H₆⁵⁺ as an even chain of six: a lower bound from the local energy, built term by term

An electron moves around these fixed nuclei, with positions (x, y, z) in bohr:
  1: charge 1 at (0, 0, −6)
  2: charge 1 at (0, 0, −3.6)
  3: charge 1 at (0, 0, −1.2)
  4: charge 1 at (0, 0, 1.2)
  5: charge 1 at (0, 0, 3.6)
  6: charge 1 at (0, 0, 6)
E is the ground-state energy. In atomic units, without the constant repulsion between the nuclei, H = −∇²/2 + V, where V is the sum over the nuclei of −(charge)/(distance from the nucleus). Write Δ for ∇².
A variational calculation with many Gaussians gives E ≈ −1.9807 (computed). The task is to prove a lower bound without a basis set.

Terms that are alike share a coefficient, and are written as sums:
  Σ is over all the nuclei
  Σ_A is over nuclei 1 and 6
  Σ_B is over nuclei 2 and 5
  Σ_C is over nuclei 3 and 4
  Σ_K is over the pairs (1, 2) and (6, 5), 2.4 apart
  Σ_L is over the pairs (2, 3) and (5, 4), 2.4 apart
  Σ_M is over the pair (3, 4), 2.4 apart
Inside a sum, a is the electron's distance from the first nucleus and b from the second. So |∇a| = 1 and Δa = 2/a, and c = ∇a·∇b is the cosine of the angle between the directions to the two nuclei. Also r² = x² + y² + z².

The local energy of φ = exp(−S) is
  W = Hφ/φ = V + ΔS/2 − |∇S|²/2.
For any state ψ, integration by parts gives ⟨ψ|H − W|ψ⟩ = ∫|∇ψ − ψ∇φ/φ|²/2 ≥ 0, so E ≥ inf W (Barta's inequality). Here S must be finite inside the region. It may have cusps, but no kink across a surface, which would add a delta function to W. W is concave in the coefficients of S, so optimizing them is a convex problem with one constraint for each configuration, and only a few constraints are active. Adding a multiple of f to S changes W at the rate Δf/2 − ∇S·∇f. It can raise the best bound by at most its coefficient times the sum of these rates, weighted by the active constraints' Lagrange multipliers. Limits are for ε → 0⁺. Where W diverges, the constraint is that its leading coefficient is not negative, and the rates are those of that coefficient. The rates use the printed coefficients. Multipliers and optimized values are only computed. The multipliers add up to 1, apart from those where W diverges, and negligible ones are left out. “Proved” means that W ≥ the bound was verified for all configurations by interval arithmetic on boxes, with 1/r as a coordinate far away, and with each pole bounded through its coefficient. Proved bounds are rounded down, and the gaps and their percentages come from the bounds and E as printed.

Start with S = α Σ_A(a) + β Σ_B(a) + γ Σ_C(a), a product of orbitals on all the nuclei. W's poles at the nuclei must not be negative, so α ≥ 1, β ≥ 1 and γ ≥ 1. But far away all the ∇a are parallel, so |∇S|² tends to at least 36, and the best bound is only −18. S needs each cusp only near its own nucleus.

Each new term comes from a scan of simple ones, with additive constants sized from the variational calculation. Every candidate in turn is added, with all the coefficients roughly optimized, and one is picked by how close its bound comes to the computed E, with a penalty for a long formula. The other candidates shown are sampled afterwards, favouring those that gain, but leaving out any that beat it or nearly tie. Pairs of the candidates shown are tried too, though some may be skipped. A pair is kept only if it looks clearly better than those tried that include the term picked and have no tiny coefficient. The search also tries dropping a term that it added earlier. These tries are reported only when they are adopted.

Round 1. About 180 candidates are tried for a term δf, including these:
  f = z²/(2 + r²)², Δf = 2/(2 + r²)² − 28z²/(2 + r²)³ + 24r²z²/(2 + r²)⁴.
  f = Σ_L((a − b)²/(a + b)²), Δf = Σ_L(4(a − b)/(a(a + b)²) − 4(a − b)/(b(a + b)²) + 4(1 − c)/(a + b)² − 4(a − b)²/(a(a + b)³) − 4(a − b)²/(b(a + b)³) + 12(1 + c)(a − b)²/(a + b)⁴).
  f = ln(Σ(exp(−a))), for which, with m for the sum, ∇m = Σ((−exp(−a))∇a), Δm = Σ((1 − 2/a) exp(−a)) and Δf = Δm/m − |∇m|²/m².
  f = Σ_K(ln(5 + (a − b)²)), Δf = Σ_K(4(a − b)/(a(5 + (a − b)²)) − 4(a − b)/(b(5 + (a − b)²)) + 4(1 − c)/(5 + (a − b)²) + 8(a − b)²(c − 1)/(5 + (a − b)²)²).
  f = Σ_K(1/(5 + ab)), Δf = Σ_K(−2a/(b(5 + ab)²) − 2b/(a(5 + ab)²) − 2c/(5 + ab)² + 2a²/(5 + ab)³ + 2b²/(5 + ab)³ + 4abc/(5 + ab)³).
  f = Σ_M(1/(a² + b²)), Δf = Σ_M(−12/(a² + b²)² + 8a²/(a² + b²)³ + 8b²/(a² + b²)³ + 16abc/(a² + b²)³).
With all the coefficients optimized again:
  f | best δ | bound
  z²/(2 + r²)² | no gain (meaning under about 1% of what is left to gain)
  Σ_L((a − b)²/(a + b)²) | −0.76 | −2.79
  ln(Σ(exp(−a))) | −1.2 | −2.03
  Σ_K(ln(5 + (a − b)²)) | −1.1 | −8.62
  Σ_K(1/(5 + ab)) | −43 | −2.97
  Σ_M(1/(a² + b²)) | no gain
Keep ln(Σ(exp(−a))), so that S = α Σ_A(a) + β Σ_B(a) + γ Σ_C(a) + δ ln(Σ(exp(−a))).
With δ = −1.15, γ = 0.05, β = 0.15 and α = 0.098, E ≥ −2.032 is proved, which leaves a gap of 0.051 to the computed E.
At the optimum, the active constraints are:
  (1) (0.75, 0, 1.52), 0.82 from nucleus 4: multiplier 0.73
  (2) (0.1, 0, 0), 1.2 from nuclei 3 and 4: multiplier 0.16
  (3) (0, 0, 7.1), 1.1 from nucleus 6: multiplier 0.06
  (4) (0, 0, 4.2), 0.60 from nucleus 5: multiplier 0.05

Round 2. About 160 candidates are tried for a term ηf, including these:
  f = ln(Σ_A(exp(−1.2a)) + Σ_B(exp(−1.2a)) + 0.5 Σ_C(exp(−1.2a))).
  f = Σ_M(ln(0.5 + (a − b)²)), Δf = Σ_M(4(a − b)/(a(0.5 + (a − b)²)) − 4(a − b)/(b(0.5 + (a − b)²)) + 4(1 − c)/(0.5 + (a − b)²) + 8(a − b)²(c − 1)/(0.5 + (a − b)²)²).
  f = Σ_K(ln(a² + b²)), Δf = Σ_K(12/(a² + b²) − 4a²/(a² + b²)² − 4b²/(a² + b²)² − 8abc/(a² + b²)²).
  f = Σ_K(b/(1 + a)), Δf = Σ_K(2/(b(1 + a)) − 2b/(a(1 + a)²) − 2c/(1 + a)² + 2b/(1 + a)³).
With all the coefficients optimized again:
  f | rates at (1), (2), (3), (4) | weighted sum | best η | bound
  ln(Σ_A(exp(−1.2a)) + Σ_B(exp(−1.2a)) + 0.5 Σ_C(exp(−1.2a))) | 0.089, −0.20, 1.0, −0.48 | 0.069 | 0.56 | −2.009
  Σ_M(ln(0.5 + (a − b)²)) | −0.47, 7.9, −0.038, −0.11 | 0.91 | 0.0011 | −2.030
  Σ_K(ln(a² + b²)) | 0.032, 0.089, −1.3, 1.9 | 0.055 | 0.021 | −2.030
  Σ_K(b/(1 + a)) | 0.011, 0.034, 0.091, 0.22 | 0.030 | 0.050 | −2.029
Keep ln(Σ_A(exp(−1.2a)) + Σ_B(exp(−1.2a)) + 0.5 Σ_C(exp(−1.2a))), so that S = α Σ_A(a) + β Σ_B(a) + γ Σ_C(a) + δ ln(Σ(exp(−a))) + η ln(Σ_A(exp(−1.2a)) + Σ_B(exp(−1.2a)) + 0.5 Σ_C(exp(−1.2a))).
With η = 0.56, δ = −1.84, γ = 0.037, β = 0.13 and α = 0.118, E ≥ −2.011 is proved, which leaves a gap of 0.030.
At the optimum, the active constraints are:
  (1) (0.7, 0, 1.1), 0.71 from nucleus 4: multiplier 0.67
  (2) (1.03, 0, 2.31), 1.5 from nucleus 4: multiplier 0.26
  (3) (0, 0, 4), 0.40 from nucleus 5: multiplier 0.04
  (4) (0, 0, 7.2), 1.2 from nucleus 6: multiplier 0.03

Round 3. About 150 candidates are tried for a term ζf, including these:
  f = Σ_M(1/(a + b)), Δf = Σ_M(−2/(a(a + b)²) − 2/(b(a + b)²) + 4(1 + c)/(a + b)³).
  f = Σ_K(ln(2 + (a − b)²)), Δf = Σ_K(4(a − b)/(a(2 + (a − b)²)) − 4(a − b)/(b(2 + (a − b)²)) + 4(1 − c)/(2 + (a − b)²) + 8(a − b)²(c − 1)/(2 + (a − b)²)²).
  f = 1/Σ(1/(3 + a)), for which, with m for the sum, ∇m = Σ((−1/(3 + a)²)∇a), Δm = Σ(2/(3 + a)³ − 2/(a(3 + a)²)) and Δf = 2|∇m|²/m³ − Δm/m².
  f = Σ_K(b/(1 + a)).
  f = Σ_L(1/(a² + b²)), Δf = Σ_L(−12/(a² + b²)² + 8a²/(a² + b²)³ + 8b²/(a² + b²)³ + 16abc/(a² + b²)³).
  f = Σ_K(1/(5 + ab)).
  f = Σ_C(1/(0.5 + a²)), Δf = Σ_C(8a²/(0.5 + a²)³ − 6/(0.5 + a²)²).
With all the coefficients optimized again:
  f | rates at (1), (2), (3), (4) | weighted sum | best ζ | bound
  Σ_M(1/(a + b)) | 0.027, 0.044, 0.034, 0.017 | 0.031 | 0.070 | −2.0071
  Σ_K(ln(2 + (a − b)²)) | −0.042, 0.0059, 0.011, −0.35 | −0.037 | −0.14 | −2.0069
  1/Σ(1/(3 + a)) | 0.0084, −0.027, 0.11, −0.26 | −0.0048 | −0.48 | −2.0072
  Σ_K(b/(1 + a)) | −0.0052, −0.0026, 0.49, 0.11 | 0.019 | 0.063 | −2.0085
  Σ_L(1/(a² + b²)) | 0.040, 0.044, 0.10, 0.017 | 0.043 | 0.046 | −2.0077
  Σ_K(1/(5 + ab)) | 0.0063, 0.0024, −0.056, 0.077 | 0.0049 | 1.7 | −2.0011
  Σ_C(1/(0.5 + a²)) | 0.54, 0.39, 0.12, 0.022 | 0.47 | 0.0048 | −2.0074
Keep Σ_K(1/(5 + ab)), so that S = α Σ_A(a) + β Σ_B(a) + γ Σ_C(a) + δ ln(Σ(exp(−a))) + η ln(Σ_A(exp(−1.2a)) + Σ_B(exp(−1.2a)) + 0.5 Σ_C(exp(−1.2a))) + ζ Σ_K(1/(5 + ab)).
With ζ = 1.7, η = 0.54, δ = −1.852, γ = 0.005, β = 0.205 and α = 0.0937, E ≥ −2.002 is proved, which leaves a gap of 0.021.

So far, S = 0.0937 Σ_A(a) + 0.205 Σ_B(a) + 0.005 Σ_C(a) − 1.852 ln(Σ(exp(−a))) + 0.54 ln(Σ_A(exp(−1.2a)) + Σ_B(exp(−1.2a)) + 0.5 Σ_C(exp(−1.2a))) + 1.7 Σ_K(1/(5 + ab))
gives E ≥ −2.002. The gap is 1.1% of the binding energy, −E.

The search went further. Those steps are left out, as each gained little or was not proved, but they did lead to a better bound. The best one proved is E ≥ −1.9997, which leaves a gap of 0.019, and comes from
  S = 0.092 Σ_A(a) + 0.201 Σ_B(a) + 0.007 Σ_C(a) − 1.776 ln(Σ(exp(−a))) + 0.47 ln(Σ_A(exp(−1.2a)) + Σ_B(exp(−1.2a)) + 0.5 Σ_C(exp(−1.2a))) + 1.8 Σ_K(1/(5 + ab)) + 0.005 Σ_C(1/(0.5 + a²)).